Bounds on the strength of the ¹A₁ → ¹B₂ line of dibenzofuran

Dibenzofuran, C₁₂H₈O, has the SMILES c1ccc2c(c1)oc1ccccc12, whose order numbers its heavy atoms. It is held planar, with these (y, z) in Å and their images under y → −y: C1 (−3.40, 0.41), C2 (−3.06, −0.96), C3 (−1.73, −1.36), C4 (−0.73, −0.39), C5 (−1.10, 0.97), C6 (−2.42, 1.40), O7 (0, 1.80). Hydrogens lie on the outer bisectors, with C–H = 1.09 Å. Ĥ is the Coulomb Hamiltonian of 14 π electrons (74 more are frozen) in 10 orbitals: π₁² π₂² π₃² π₄² π₅² π₆² π₇² of Hartree–Fock (RHF) in 6-31G, and the lowest 3 of the 6 virtual π combinations closest to the STO-3G space. Its rounded integrals define a finite-basis problem, not the continuum one. Energies are in mEh, with totals counted from E(RHF) = −533.747 Eh. The Fock levels are π₁ −643 (52% on O7), π₂ −501 (11% each on C6 and C9), π₃ −499 (24% on O7), π₄ −390 (17% each on C1 and C10), π₅ −353 (14% each on C12 and C3), π₆ −315, π₇ −298 (17% each on C1 and C10), π₈ 170 (16% each on C1 and C10), π₉ 217 (15% each on C11 and C2) and π₁₀ 239 (15% each on C5 and C8). Percentages are uncertified weights of orbitals on atoms and, below, of vectors in excitations i → a of the RHF determinant (only the largest are listed). The active orbitals are then relaxed to minimize the mean energy of the two states below (CASSCF), and keep their names.

ψ₀ is the lowest of 2510 ¹A₁ states and ψ₁ the lowest of 2440 ¹B₂ states (in C₂v), ω above it. Bound T = |⟨ψ₁|Σy|ψ₀⟩|, with the sum over electrons, in bohr, and this component's oscillator strength f = ⅔ωT² (ω in Eh), given sharp floors under the next level of each symmetry. The trial pairs φ₀, φ₁ start from the determinant with RHF's occupations and its best combination of single excitations (rank 0/1), and are improved by the Ritz method in their Krylov spaces. Bounds are rounded outwards. Widths are taken from the printed bounds; other table entries, intermediate steps and diagnostics use unrounded values.

As an exception, the bounds on f come from the printed ones on T and ω. The sines s₀ and s₁ and the margin e are rounded up, and the percentage after “at least” down.

ψ₁ is 34% π₇ → π₈, 25% π₅ → π₈ and 19% π₇ → π₁₀. The second levels, rounded down and proved by untimed Cholesky factorizations, are β = 158 for ¹A₁ (59% π₆ → π₈) and 200 for ¹B₂ (52% π₇ → π₈). Filling the highest eigenvalues of y in these orbitals, 6, 5.53, 3.02, 2.5, 0, 0 and −2.5, with 14 electrons gives ‖Σy‖ ≤ 29.2.

A trial state with mean energy E and spread σ is within an angle tan θ ≤ σ/(β − E) of its target; call the resulting sines s₀ and s₁. Let t = |⟨φ₁|Σy|φ₀⟩|, and let Δ_j = √(‖Σy φ_j‖² − t²) be the size of whatever else the operator makes of φ_j. Splitting each ψ along and across its φ, Cauchy–Schwarz puts T within e = s₁Δ₀ + s₀Δ₁ + s₀s₁‖Σy‖ of t cos θ₀ cos θ₁.

At Krylov 16, tan θ₀ ≤ 0.1258/(158 + 56.53) and tan θ₁ ≤ 9.661/(200 − 167.83), so s₀ = 0.000587 and s₁ = 0.288. There t = 1.538, Δ₀ = 3.51 (29% π₇ → π₈ and 28% π₆ → π₉) and Δ₁ = 4.43 (16% π₄ → π₈ and 14% π₇² → π₈²). So e = 0.288×3.51 + 0.000587×4.43 + 0.000587×0.288×29.2 ≈ 1.02, and T lies between 0.9577×1.538 − e and 1.538 + e, in [0.4, 2.6]. Temple's corrections σ²/(β − E) are 7.38×10⁻⁵ and 2.90, which put ω in [221.4, 224.4] about E₁ − E₀ = 224.36.
trial pair | dimensions | ms | t | Δ₀ | Δ₁ | s₀ | s₁ | T | ω | f
rank 0/1 | 1/10 | 0.3 | 2.447 | 3.56 | 5.21 | no bound, as E > β | – | – | – | –
Krylov 2 | 2/2 | 14 | 2.305 | 3.23 | 4.84 | 0.387 | 0.991 | [0, 19] | [−390, 274] | ≤ 66
Krylov 4 | 4/4 | 25 | 2.262 | 3.10 | 4.72 | 0.108 | 0.886 | [0, 8.3] | [162, 239] | [0, 11]
Krylov 6 | 6/6 | 35 | 2.245 | 3.10 | 4.70 | 0.0406 | 0.843 | [0, 6.1] | [177, 234] | [0, 5.9]
Krylov 8 | 8/8 | 45 | 2.175 | 3.15 | 4.70 | 0.0158 | 0.832 | [0, 5.3] | [172, 231] | [0, 4.4]
Krylov 12 | 12/12 | 63 | 1.763 | 3.40 | 4.55 | 0.00308 | 0.676 | [0, 4.2] | [199, 226] | [0, 2.7]
Krylov 16 | 16/16 | 82 | 1.538 | 3.51 | 4.43 | 0.000587 | 0.288 | [0.4, 2.6] | [221.4, 224.4] | [0.02, 1.02]
Krylov 24 | 24/24 | 120 | 1.503 | 3.53 | 4.40 | 1.27×10⁻⁵ | 0.0269 | [1.40, 1.60] | [224.206, 224.230] | [0.292, 0.383]

At Krylov 24, 99.9% of e comes from the upper state's angle alone; the upper state is 32 below its β, and the lower one 215. T's interval, of first order in the errors, is 13% of its middle wide, while ω's, of second order, is 0.011%. This space has no diffuse or outer correlating orbitals, so the real line can lie far from the model's. The starting pair gives f = 0.949, at least 147% too high.